Proving Temple's hypothesis for ¹A′, ³A′ and ³A″ in HeH₃³⁺ (tall pyramid, R = 1.5 bohr)

Two electrons move in the continuum around fixed nuclei: He, H(2) and H(3) form an equilateral triangle of side R, and H(1) is 3R/2 from each of them, where R = 1.5. In atomic units Ĥ = h₁ + h₂ + 1/r₁₂, with h = −∇²/2 − 1/r_H(1) − 2/r_He − 1/r_H(2) − 1/r_H(3). Energies omit the nuclear repulsion, 1/1.5 + 2·2/1.5 + 2·1/2.25 + 2/2.25 ≈ 5.111. The point group is Cs, with H(1) at (−0.80, 1.47, 0), He at (−0.34, −0.73, 0), H(2) at (0.73, 0, 0.75) and H(3) at (0.73, 0, −0.75). In each of the sectors ¹A′ (totally symmetric), ³A′ and ³A″ (transforming like z), the levels are E₀ ≤ E₁ ≤ …, with each multiplet counted once. How much repulsion must a bound on E₁ keep for Temple's inequality to bound E₀?

Bounds are rounded outwards (lower ones and ρ down, upper ones up). Gaps and widths come from the printed numbers, and the gaps are rounded up.

For a normalized ψ of K symmetrized correlated Gaussians, λ = ⟨Ĥ⟩ is an upper bound and r = (Ĥ − λ)ψ is the residual. If λ < ρ ≤ E₁, then (Ĥ − E₀)(Ĥ − ρ) ≥ 0, which gives Temple's E₀ ≥ λ − ‖r‖²/(ρ − λ). Even with half its kinetic energy, h is certified to stay above −6.3. So with T the electrons' kinetic energy and any s > 0, Ĥ + c ≥ (T + s)/2 for c = 12.6 + s/2. Dividing the product by Ĥ + c discounts the residual's short wavelengths, and gives the weighted bound E₀ ≥ λ − μ(ρ + c)/(ρ − λ) for a certified μ ≥ 2⟨r|(T + s)⁻¹|r⟩. Both norms are rounded up far enough to cover the rounding of λ.

The states of h below −1.01 are counted by the eigenvalues above 1 of its Birman–Schwinger kernel. Expanding that in 1540 Sturmians, with a bound on the rest, shows that eigenvalue number 14 is at most 0.931, so there are only 13: 9×a′ + 4×a″. Gaussian orbitals |i⟩ approximate those, and 5×a′ + 2×a″ more, marked °, allow for correlation. Bounds on their residuals prove h ≥ Σ eᵢ|i⟩⟨i| − 1.01(1 − P), where P projects on all 20. These are the main ones used below, with their radius about the centre of charge, their mean inverse distance from each kind of centre (which shows where they sit) and their e:

orbital | √⟨r²⟩ | ⟨1/r_H(1)⟩ | ⟨1/r_He⟩ | ⟨1/r_H(2)⟩ | e
1a′ | 1.06 | 0.47 | 1.86 | 0.78 | −3.876
2a′ | 1.43 | 0.53 | 0.98 | 0.93 | −2.590
3a′ | 1.75 | 0.97 | 0.59 | 0.59 | −2.215
1a″ | 1.61 | 0.44 | 0.68 | 0.89 | −2.200
4a′ | 2.4 | 0.43 | 0.63 | 0.49 | −1.619
5a′ | 2.3 | 0.64 | 0.59 | 0.46 | −1.449
6a′ | 2.5 | 0.47 | 0.50 | 0.50 | −1.353
2a″ | 2.4 | 0.38 | 0.53 | 0.55 | −1.325
3a″ | 2.6 | 0.48 | 0.45 | 0.44 | −1.269
8a′ | 3.1 | 0.33 | 0.46 | 0.40 | −1.163
9a′ | 3.5 | 0.39 | 0.37 | 0.36 | −1.086
4a″ | 3.5 | 0.29 | 0.37 | 0.41 | −1.075
10a′° | 2.4 | 0.65 | 0.81 | 0.58 | −0.775
14a′° | 2.2 | 0.51 | 1.37 | 0.67 | −0.440

Without repulsion a configuration has its bare energy, the sum of its e. A state with an electron outside P is only known to lie above −3.876 − 1.01 = −4.886, a ceiling on every bound from these orbitals. Bazley's projection restores part of the repulsion: by Cauchy–Schwarz, 1/r₁₂ is at least the operator that is (Q r₁₂ Q)⁻¹ on a set Q of configurations and 0 elsewhere, so that replacement lowers every level. A bound is set either by an eigenvalue of the matrix inside Q or by something left outside. Q starts from the lowest two configurations. Each later step adds the lowest one outside if that holds the bound down, and otherwise the one that gains most at that step. The first few give a certificate: with their bare energies D on a diagonal and a rounded matrix M ≥ Q r₁₂ Q, completing squares in D + M⁻¹ − x leaves as many negative ones as there are eigenvalues below x. That is done with the exact M⁻¹ and shown rounded, without terms under 0.0005, and rounding M and x can leave it a little below the table's row for the same configurations. The conclusions use each table's last row, and not these short certificates. Each table also shows how far below λ the two bounds on E₀ fall with that ρ, rounded up.

¹A′ has 14·15/2 (a′⊗a′) + 6·7/2 (a″⊗a″) = 126 configurations. With K = 256 (81 s), λ = −6.7094432, ‖r‖² = 0.0750, s = 2, c = 13.6 and μ = 4.12×10⁻⁶.

added to Q | its bare energy | ρ set by | ρ | ρ − λ | Temple gap | weighted gap
nothing |  | 1a′ 2a′ | −6.466 | 0.2434432 | 0.309 | 0.0001208
(1a′)² | −3.876 − 3.876 = −7.752 | 1a′ 2a′ | −6.466 | 0.2434432 | 0.309 | 0.0001208
1a′ 2a′ | −3.876 − 2.590 = −6.466 | 1a′ 3a′ | −6.091 | 0.6184432 | 0.122 | 0.0000501
1a′ 3a′ | −3.876 − 2.215 = −6.091 | Q's matrix | −5.750 | 0.9594432 | 0.0782 | 0.0000338
1a′ 6a′ | −3.876 − 1.353 = −5.229 | Q's matrix | −5.739 | 0.9704432 | 0.0773 | 0.0000334
1a′ 14a′° | −3.876 − 0.440 = −4.316 | Q's matrix | −5.729 | 0.9804432 | 0.0765 | 0.0000331
1a′ 8a′ | −3.876 − 1.163 = −5.039 | Q's matrix | −5.716 | 0.9934432 | 0.0755 | 0.0000327
all 126 |  | Q's matrix | −5.666 | 1.0434432 | 0.0719 | 0.0000314

Dropping the repulsion already gives ρ > λ. For the first three, with x = −5.751:

rows of M | rows of M⁻¹, to four decimals | diagonal of D + M⁻¹ − x
1.145  −0.260  0.061 | 0.9100  0.1571  −0.0185 | −1.0910
−0.260  1.491  −0.126 | 0.1571  0.7015  0.0407 | −0.0135
0.061  −0.126  1.935 | −0.0185  0.0407  0.5200 | 0.1800

The quadratic form is about −1.091(v₁ − 0.144v₂ + 0.017v₃)² + 0.180(v₃ + 0.211v₂)² + 0.0011v₂². Outside Q nothing is below 1a′ 4a′ at −5.495, so E₁ ≥ −5.751, against the table's −5.750.

³A′ has 14·13/2 (a′⊗a′) + 6·5/2 (a″⊗a″) = 106 configurations. With K = 256 (81 s), λ = −5.873976, ‖r‖² = 0.0900, s = 2, c = 13.6 and μ = 1.07×10⁻⁵.

added to Q | its bare energy | ρ set by | ρ | ρ − λ | Temple gap | weighted gap
nothing |  | 1a′ 3a′ | −6.091 | −0.217024 | no bound | no bound
1a′ 2a′ | −3.876 − 2.590 = −6.466 | Q's matrix | −5.929 | −0.055024 | no bound | no bound
1a′ 3a′ | −3.876 − 2.215 = −6.091 | Q's matrix | −5.615 | 0.258976 | 0.348 | 0.000330
1a′ 9a′ | −3.876 − 1.086 = −4.962 | Q's matrix | −5.608 | 0.265976 | 0.339 | 0.000322
3a′ 4a′ | −2.215 − 1.619 = −3.834 | Q's matrix | −5.602 | 0.271976 | 0.331 | 0.000315
3a′ 10a′° | −2.215 − 0.775 = −2.990 | Q's matrix | −5.598 | 0.275976 | 0.327 | 0.000311
2a′ 5a′ | −2.590 − 1.449 = −4.039 | Q's matrix | −5.597 | 0.276976 | 0.325 | 0.000310
all 106 |  | Q's matrix | −5.585 | 0.288976 | 0.312 | 0.000297

In this order it takes two configurations to lift ρ above λ. For the first three, with x = −5.609:

rows of M | rows of M⁻¹, to four decimals | diagonal of D + M⁻¹ − x
1.860  −0.089  −0.021 | 0.5388  0.0238  0.0060 | −0.3182
−0.089  2.113  −0.389 | 0.0238  0.4843  0.0547 | 0.0023
−0.021  −0.389  3.456 | 0.0060  0.0547  0.2955 | 0.9425

The quadratic form is about 0.943(v₃ + 0.006v₁ + 0.058v₂)² − 0.318(v₁ − 0.074v₂)² + 0.0009v₂². Outside Q nothing is below 1a′ 4a′ at −5.495, so E₁ ≥ −5.609, against the table's −5.608.

³A″ has 14·6 (a′⊗a″) = 84 configurations. With K = 256 (83 s), λ = −5.495607, ‖r‖² = 0.0632, s = 2, c = 13.6 and μ = 1.40×10⁻⁵.

added to Q | its bare energy | ρ set by | ρ | ρ − λ | Temple gap | weighted gap
nothing |  | 1a′ 2a″ | −5.201 | 0.294607 | 0.215 | 0.000400
1a′ 1a″ | −3.876 − 2.200 = −6.076 | 1a′ 2a″ | −5.201 | 0.294607 | 0.215 | 0.000400
1a′ 2a″ | −3.876 − 1.325 = −5.201 | 1a′ 3a″ | −5.145 | 0.350607 | 0.181 | 0.000338
1a′ 3a″ | −3.876 − 1.269 = −5.145 | 1a′ 4a″ | −4.951 | 0.544607 | 0.117 | 0.000223
1a′ 4a″ | −3.876 − 1.075 = −4.951 | ceiling | −4.886 | 0.609607 | 0.104 | 0.000201

Dropping the repulsion already gives ρ > λ. For the first three, with x = −4.789:

rows of M | rows of M⁻¹, to four decimals | diagonal of D + M⁻¹ − x
1.905  −0.040  −0.167 | 0.5280  0.0100  0.0329 | −0.7590
−0.040  2.368  −0.076 | 0.0100  0.4229  0.0125 | 0.0109
−0.167  −0.076  2.702 | 0.0329  0.0125  0.3725 | 0.0165

The quadratic form is about −0.759(v₁ − 0.013v₂ − 0.043v₃)² + 0.0179(v₃ + 0.723v₂)² + 0.0016v₂². Outside Q nothing is below 1a′ 4a″ at −4.951, so E₁ ≥ −4.951.

Below, E₀ is enclosed by λ and the smallest gap. Separate Ritz calculations bound E₁ from above. The width of E₀'s enclosure is given relative to the ionization energy (the ion's ground energy, from a separate trial function, less this level's upper bound: −3.875 + 6.709 = 2.834 for ¹A′, −3.875 + 5.873 = 1.998 for ³A′, −3.875 + 5.495 = 1.620 for ³A″).

sector | leading configurations of E₀ → E₁ (uncertified) | E₀ | width | E₁ | E₁ − E₀
¹A′ | (1a′)² (93%) → 1a′ 2a′ (72%) | [−6.7094746, −6.7094432] | 0.0011% | [−5.666, −5.606] | [1.043, 1.104]
³A′ | 1a′ 2a′ (97%) → 1a′ 3a′ (97%) | [−5.874273, −5.873976] | 0.015% | [−5.585, −5.565] | [0.288, 0.310]
³A″ | 1a′ 1a″ (98%) → not identified | [−5.495808, −5.495607] | 0.012% | [−4.886, −4.743] | [0.609, 0.753]

The second Ritz value of ψ's Gaussians, −5.593 in ¹A′, −5.550 in ³A′ and −4.702 in ³A″, is above E₁ and would be a false ρ. The lowest triplet is ³A′, as the same methods give ³A″ ≥ −5.495808.